Moments of a positive wave function for a sextic potential on the line

(a) A particle on the line has H = −d²/dx² + V with V = x⁶ − 4x⁴ − x² (ħ²/2m = 1). E₀ is its lowest energy. Enclose E₀ by the method of Handy and Bessis, with no trial state.
(b) As in (a), with V = x⁶ − 4x⁴ − 6x².
(c) As in (a), with V = x⁶ − 4x⁴ − 10x².

Bounds are rounded outwards (lower ones down, upper ones up). Gaps and percentages come from the rounded numbers as printed.

(a) The ground state has no node, so work among even states. By symmetry all formulas are written for x > 0.

The lowest eigenfunction ψ is positive, so μₙ = (x²ⁿ e^(x² − x⁴/4), ψ) are moments of a positive measure; set μ₀ = 1. Moving H onto the test function gives Eμₙ = (H(x²ⁿ e^(x² − x⁴/4)), ψ), which fixes each next moment.

Eμ₀ = −2μ₀ − 2μ₁ gives μ₁ = (−E − 2)/2. Now μ₁ ≥ 0, that is E ≤ −2.

Eμ₁ = −2μ₀ − 10μ₁ + 2μ₂ gives μ₂ = (−E² − 12E − 16)/4. By Cauchy–Schwarz, μ₀μ₂ − μ₁² ≥ 0, that is −E² − 8E − 10 ≥ 0. Its real zeros are near −6.4495 and −1.55. It is negative for E ≤ −6.45, so E₀ > −6.45.

Eμ₂ = −12μ₁ − 18μ₂ + 6μ₃ gives μ₃ = (−E³ − 30E² − 256E − 336)/24. By Cauchy–Schwarz, μ₁μ₃ − μ₂² ≥ 0, that is −E⁴ − 20E³ − 106E² − 152E − 48 ≥ 0. Its real zeros are near −12.4, −5.5441, −1.58 and −0.440. It is negative on [−5.54, −2], so E₀ < −5.54.

So −6.45 ≤ E₀ ≤ −5.54, a gap of 15% of the zero-point energy (6.18). Numerically (uncertified) E₀ ≈ −6.032. On the same scale the lower bound misses it by 6.8%, and the upper bounds −2.00 and −5.54 by 65% and 8.0%.

(b) Eμ₀ = −2μ₀ − 7μ₁ gives μ₁ = (−E − 2)/7. Now μ₁ ≥ 0, that is E ≤ −2.

Eμ₁ = −2μ₀ − 10μ₁ − 3μ₂ gives μ₂ = (E² + 12E + 6)/21. By Cauchy–Schwarz, μ₀μ₂ − μ₁² ≥ 0, that is 2E² + 36E + 15 ≥ 0. Its real zeros are near −17.573 and −0.427. It is negative on [−17.5, −2], so E₀ < −17.5.

Eμ₂ = −12μ₁ − 18μ₂ + μ₃ gives μ₃ = (E³ + 30E² + 186E + 36)/21. By Cauchy–Schwarz, μ₁μ₃ − μ₂² ≥ 0, that is −2E⁴ − 60E³ − 447E² − 684E − 126 ≥ 0. Its real zeros are near −19.3587, −8.67, −1.76 and −0.213. It is negative for E ≤ −19.36, so E₀ > −19.36.

Eμ₃ = −30μ₂ − 26μ₃ + 5μ₄ gives μ₄ = (E⁴ + 56E³ + 996E² + 5232E + 1116)/105. By Cauchy–Schwarz, μ₂μ₄ − μ₃² ≥ 0, that is −2E⁶ − 116E⁵ − 2343E⁴ − 19320E³ − 56952E² − 11088E + 108 ≥ 0. Its real zeros are near −23.1, −19.1087, −8.69, −6.92, −0.219 and 0.00930. It is negative on [−19.1, −17.5], so E₀ < −19.1.

So −19.360 ≤ E₀ ≤ −19.100, a gap of 3.2% of the zero-point energy (8.21). Numerically (uncertified) E₀ ≈ −19.2130. On the same scale the lower bound misses it by 1.8%, and the upper bounds −2.000, −17.500 and −19.100 by 210%, 21% and 1.4%.

(c) Eμ₀ = −2μ₀ − 11μ₁ gives μ₁ = (−E − 2)/11. Now μ₁ ≥ 0, that is E ≤ −2.

Eμ₁ = −2μ₀ − 10μ₁ − 7μ₂ gives μ₂ = (E² + 12E − 2)/77. By Cauchy–Schwarz, μ₀μ₂ − μ₁² ≥ 0, that is 2E² + 52E − 25 ≥ 0. Its real zeros are near −26.472 and 0.472. It is negative on [−26.4, −2], so E₀ < −26.4.

Eμ₂ = −12μ₁ − 18μ₂ − 3μ₃ gives μ₃ = (−E³ − 30E² − 130E + 204)/231. By Cauchy–Schwarz, μ₁μ₃ − μ₂² ≥ 0, that is 2E⁴ + 76E³ + 455E² + 268E − 1434 ≥ 0. Its real zeros are near −30.7733, −5.55, −3.05 and 1.38. It is negative on [−30.77, −26.4], so E₀ < −30.77.

Eμ₃ = −30μ₂ − 26μ₃ + μ₄ gives μ₄ = (−E⁴ − 56E³ − 820E² − 2096E + 5124)/231. By Cauchy–Schwarz, μ₂μ₄ − μ₃² ≥ 0, that is −2E⁶ − 132E⁵ − 2815E⁴ − 21432E³ − 29912E² + 125040E − 36180 ≥ 0. Its real zeros are near −31.84071, −19.3, −11.0, −5.68, 0.320 and 1.48. It is negative for E ≤ −31.841, so E₀ > −31.841.

So −31.841 ≤ E₀ ≤ −30.770, a gap of 11% of the zero-point energy (9.43). Numerically (uncertified) E₀ ≈ −31.7527. On the same scale the lower bound misses it by 0.94%, and the upper bounds −2.000, −26.400 and −30.770 by 316%, 57% and 10%.